Kerr modes with pair creation on an infinite decorated chain of three sites per cell

The a are boson annihilation operators, with no limit on the numbers n = a†a. H is the sum of h over all shifts of the site numbers by multiples of 3. Enclose the ground-state energy per cell, e₀, for
  (a) h = 2a₁†a₁ + a₁†²a₁² + a₂†²a₂² + 3a₃†²a₃² − (6a₁ + 6a₂ + 8a₃ + 4a₁a₃ + 4a₂a₃ + 4a₂a₅ + 4a₂a₆ + h.c.)
  (b) h = −8a₁†a₁ − 8a₂†a₂ + a₃†a₃ + a₁†²a₁² + a₂†²a₂² + a₃†²a₃² − (12a₁ + 6a₃ + 6a₁a₃ + 4a₂a₃ + a₂a₅ + a₂a₆ + h.c.)
  (c) h = 2a₁†a₁ − 8a₂†a₂ + 3a₁†²a₁² + a₂†²a₂² + a₃†²a₃² − (4a₁ + 12a₂ + 12a₃ + 3a₁a₃ + 3a₂a₃ + a₂a₅ + a₂a₆ + h.c.)
  (d) h = −8a₁†a₁ + 6a₂†a₂ + 6a₃†a₃ + a₁†²a₁² + 2a₂†²a₂² + a₃†²a₃² − (12a₁ + 6a₂ + 2a₃ + 6a₁a₃ + a₂a₃ + 3a₂a₅ + a₂a₆ + h.c.)

Bounds are rounded outwards (lower ones down, upper ones up). Percentages come from the rounded numbers as printed.

(a) With |A|² = A†A, put each term that changes the n's into a square:
  (1/5)|5a₁ − 4a₃†|² = 16/5 + 5a₁†a₁ + (16/5)a₃†a₃ − (4a₁a₃ + h.c.)
  (1/3)|3a₂ − 4a₃†|² = 16/3 + 3a₂†a₂ + (16/3)a₃†a₃ − (4a₂a₃ + h.c.)
  4|a₂ − a₅†|² = 4 + 4a₂†a₂ + 4a₅†a₅ − (4a₂a₅ + h.c.)
  (1/3)|3a₂ − 4a₆†|² = 16/3 + 3a₂†a₂ + (16/3)a₆†a₆ − (4a₂a₆ + h.c.)
  3|−2 + a₁|² = 12 + 3a₁†a₁ − (6a₁ + h.c.)
  2|−3 + a₂|² = 18 + 2a₂†a₂ − (6a₂ + h.c.)
  4|−2 + a₃|² = 16 + 4a₃†a₃ − (8a₃ + h.c.)
Since a†²a² = n(n − 1), what is left, up to shifts, is −958/15 and a function of each whole number n:
  n₁(n₁ − 1) − 6n₁ ≥ −12, at n₁ = 3
  n₂(n₂ − 1) − 16n₂ ≥ −72, at n₂ = 8
  3n₃(n₃ − 1) − (268/15)n₃ ≥ −178/5, at n₃ = 3
The squares are nonnegative, so adding all this gives e₀ ≥ −2752/15 ≥ −183.4667.

For an upper bound, take coherent states with α = (1.8, 2.8, 1.8) in every cell, which replace each a and a† by its α. Then ⟨h⟩ = 2·3.24 + 10.4976 + 61.4656 + 3·10.4976 − 12·1.8 − 12·2.8 − 16·1.8 − 8·3.24 − 8·5.04 − 8·7.84 − 8·5.04 = −143.344.

Hence −183.4667 ≤ e₀ ≤ −143.344, a gap of 28% of the trial energy's depth below the vacuum (at 0).

(b) Take
  6|a₁ − a₃†|² = 6 + 6a₁†a₁ + 6a₃†a₃ − (6a₁a₃ + h.c.)
  4|a₂ − a₃†|² = 4 + 4a₂†a₂ + 4a₃†a₃ − (4a₂a₃ + h.c.)
  |a₂ − a₅†|² = 1 + a₂†a₂ + a₅†a₅ − (a₂a₅ + h.c.)
  |a₂ − a₆†|² = 1 + a₂†a₂ + a₆†a₆ − (a₂a₆ + h.c.)
  4|−3 + a₁|² = 36 + 4a₁†a₁ − (12a₁ + h.c.)
  2|−3 + a₃|² = 18 + 2a₃†a₃ − (6a₃ + h.c.)
What is left, up to shifts, is −66 and
  n₁(n₁ − 1) − 18n₁ ≥ −90, at n₁ = 9
  n₂(n₂ − 1) − 15n₂ ≥ −64, at n₂ = 8
  n₃(n₃ − 1) − 12n₃ ≥ −42, at n₃ = 6
So e₀ ≥ −262.

For an upper bound, take coherent states with α = (3, 2.5, 2.5) in every cell. Then ⟨h⟩ = −8·9 − 8·6.25 + 6.25 + 81 + 39.0625 + 39.0625 − 24·3 − 12·2.5 − 12·7.5 − 8·6.25 − 2·6.25 − 2·6.25 = −223.625.

Hence −262 ≤ e₀ ≤ −223.625, a gap of 17% of the trial energy's depth below the vacuum (at 0).

(c) Take
  (3/2)|2a₁ − a₃†|² = 3/2 + 6a₁†a₁ + (3/2)a₃†a₃ − (3a₁a₃ + h.c.)
  3|a₂ − a₃†|² = 3 + 3a₂†a₂ + 3a₃†a₃ − (3a₂a₃ + h.c.)
  |a₂ − a₅†|² = 1 + a₂†a₂ + a₅†a₅ − (a₂a₅ + h.c.)
  |a₂ − a₆†|² = 1 + a₂†a₂ + a₆†a₆ − (a₂a₆ + h.c.)
  (2/3)|−3 + 2a₁|² = 6 + (8/3)a₁†a₁ − (4a₁ + h.c.)
  4|−3 + a₂|² = 36 + 4a₂†a₂ − (12a₂ + h.c.)
  (6/5)|−5 + 2a₃|² = 30 + (24/5)a₃†a₃ − (12a₃ + h.c.)
What is left, up to shifts, is −157/2 and
  3n₁(n₁ − 1) − (20/3)n₁ ≥ −22/3, at n₁ = 2
  n₂(n₂ − 1) − 18n₂ ≥ −90, at n₂ = 9
  n₃(n₃ − 1) − (103/10)n₃ ≥ −159/5, at n₃ = 6
So e₀ ≥ −6229/30 ≥ −207.6334.

For an upper bound, take coherent states with α = (1, 3, 2.5) in every cell. Then ⟨h⟩ = 2 − 8·9 + 3 + 81 + 39.0625 − 8 − 24·3 − 24·2.5 − 6·2.5 − 6·7.5 − 2·9 − 2·7.5 = −179.9375.

Hence −207.6334 ≤ e₀ ≤ −179.9375, a gap of 15% of the trial energy's depth below the vacuum (at 0).

(d) Take
  |2a₁ − 3a₃†|² = 9 + 4a₁†a₁ + 9a₃†a₃ − (6a₁a₃ + h.c.)
  (1/6)|3a₂ − 2a₃†|² = 2/3 + (3/2)a₂†a₂ + (2/3)a₃†a₃ − (a₂a₃ + h.c.)
  3|a₂ − a₅†|² = 3 + 3a₂†a₂ + 3a₅†a₅ − (3a₂a₅ + h.c.)
  (1/6)|3a₂ − 2a₆†|² = 2/3 + (3/2)a₂†a₂ + (2/3)a₆†a₆ − (a₂a₆ + h.c.)
  4|−3 + a₁|² = 36 + 4a₁†a₁ − (12a₁ + h.c.)
  |−3 + 2a₂|² = 9 + 4a₂†a₂ − (6a₂ + h.c.)
  |−2 + a₃|² = 4 + a₃†a₃ − (2a₃ + h.c.)
What is left, up to shifts, is −187/3 and
  n₁(n₁ − 1) − 16n₁ ≥ −72, at n₁ = 8
  2n₂(n₂ − 1) − 7n₂ ≥ −10, at n₂ = 2
  n₃(n₃ − 1) − (16/3)n₃ ≥ −10, at n₃ = 3
So e₀ ≥ −463/3 ≥ −154.3334.

For an upper bound, take coherent states with α = (2.8, 1.4, 1.8) in every cell. Then ⟨h⟩ = −8·7.84 + 6·1.96 + 6·3.24 + 61.4656 + 2·3.8416 + 10.4976 − 24·2.8 − 12·1.4 − 4·1.8 − 12·5.04 − 2·2.52 − 6·1.96 − 2·2.52 = −125.3936.

Hence −154.3334 ≤ e₀ ≤ −125.3936, a gap of 23% of the trial energy's depth below the vacuum (at 0).